Counting the vibrational levels of ⁴⁰Ca–²⁰²Hg

Let ρ = r/(4.2 Å) > 0 be the scaled separation in ⁴⁰Ca–²⁰²Hg, and u = 1/ρ. Without rotation, in cm⁻¹,

H = −B d²/dρ² + V, B = 0.02865, V = −107u⁶ − 4820u⁸ + 9445u¹⁰ − 6311u¹² + 1466u¹⁴.

B belongs to the reduced mass 33.36 daltons. V was fitted to counterpoise-corrected CCSD(T) energies in a diffuse triple-zeta basis from 3.5 to 12.2 Å (rms error 0.8% of the depth), so its coefficients are not the true long-range constants. The rounded numbers define H, whose continuum starts at 0.

Bound the number N of negative eigenvalues, and the scattering length of this model. All claims are about this model, not about experiment.

Bounds on the scattering length, and figures marked "at least" or "at most", are rounded outwards (lower ones down, upper ones up).

The substitution ψ(ρ) = ρφ(u) turns ⟨H⟩/B into ∫(φ′² + qφ²)du, where bound states have φ(0) = 0, and

q = V/(Bu⁴) ≈ −3735u² − 168200u⁴ + 329700u⁶ − 220300u⁸ + 51170u¹⁰.

The long tail is now a finite well, since q ≥ 0 beyond u ≈ 1.20240. Bargmann's bound is the integral of u|q| over that well, about 1951.63 + 84736.34 − 180046.79 + 139146.12 − 38942.62 = 6844.68, so N ≤ 6844.

The curve Au¹⁰ − Cu⁶ is solvable at zero energy, by u·exp(−√(A/B)u⁴/4) times Laguerre polynomials, and gains a level each time C/√(AB) passes 5, 13, 21, …. It lies under V for A = 410 and C = 961.5, as 854.5 − 4820u² + 9035u⁴ − 6311u⁶ + 1466u⁸ ≥ 0. Then C/√(AB) = 280.54, so N ≤ 35.

By Sturm's oscillation theorem, N is the number of nodes of the solution of φ″ = qφ that decays into the repulsive wall; it need not vanish at u = 0. Enclose q between staircases and integrate from a point beyond which q ≥ 0. The higher staircase, started with φ = 0, raises H and can only lose nodes. The lower one, started with φ′ = 0, can only gain them. On 6 steps of 0.21, with the phase 0.21√(−q) of each step in units of π:

u | q at most | phase | nodes so far | q at least | phase | nodes so far
1.26 to 1.05 | 5900 | – | 0 | −9000 | 6.34 | 6
1.05 to 0.84 | −8900 | 6.31 | 6 | −16300 | 8.53 | 15
0.84 to 0.63 | −12300 | 7.41 | 13 | −16400 | 8.56 | 23
0.63 to 0.42 | −4200 | 4.33 | 18 | −12400 | 7.44 | 31
0.42 to 0.21 | −400 | 1.34 | 19 | −4300 | 4.38 | 35
0.21 to 0 | 0 | – | 19 | −500 | 1.49 | 37

These staircases give 19 ≤ N ≤ 37. Once the two counts agree, no level crosses zero between the staircases, and the scattering length −4.2φ′(0)/φ(0) Å lies between theirs. Starting from u = 1.3:

steps | N | scattering length (Å) | time
16 | 25 to 32 | no bound | 60 ms
64 | 28 to 29 | no bound | 200 ms
256 | 28 to 29 | no bound | 10 ms
1024 | 28 | [−32, 0] | 60 ms
4096 | 28 | [−13.6, −7.4] | 300 ms
16384 | 28 | [−11.1, −9.5] | 1.1 s
65536 | 28 | [−10.48, −10.10] | 3.8 s

So ⁴⁰Ca–²⁰²Hg has exactly 28 vibrational levels in this model. Bargmann's integral is 244 times that, and the solvable curve has 7 too many. The semiclassical count, the integer part of ∫√(−q)du/π + 3/8 = 28.846, is right. Gribakin and Flambaum's estimate of the length is 15.6939(1 − tan 28.3457356π) = −14.11 Å, which is too low by at least 3.6 Å. Some other isotopes, with 65536 steps:

pair | B | semiclassical | N | scattering length (Å)
⁴⁰Ca–¹⁹⁹Hg | 0.02872 | 28.81 | 28 | [−3.94, −3.68]
⁴⁰Ca–²⁰⁰Hg | 0.02869 | 28.83 | 28 | [−6.44, −6.14]
⁴²Ca–¹⁹⁹Hg | 0.02758 | 29.39 | 29 | [23.985, 24.070]
⁴⁴Ca–²⁰⁰Hg | 0.02652 | 29.97 | 29 | [−149.1, −139.7]

Gaps and ratios use the printed bounds unless stated. Intermediate decimals and uncertified values are each rounded from full precision.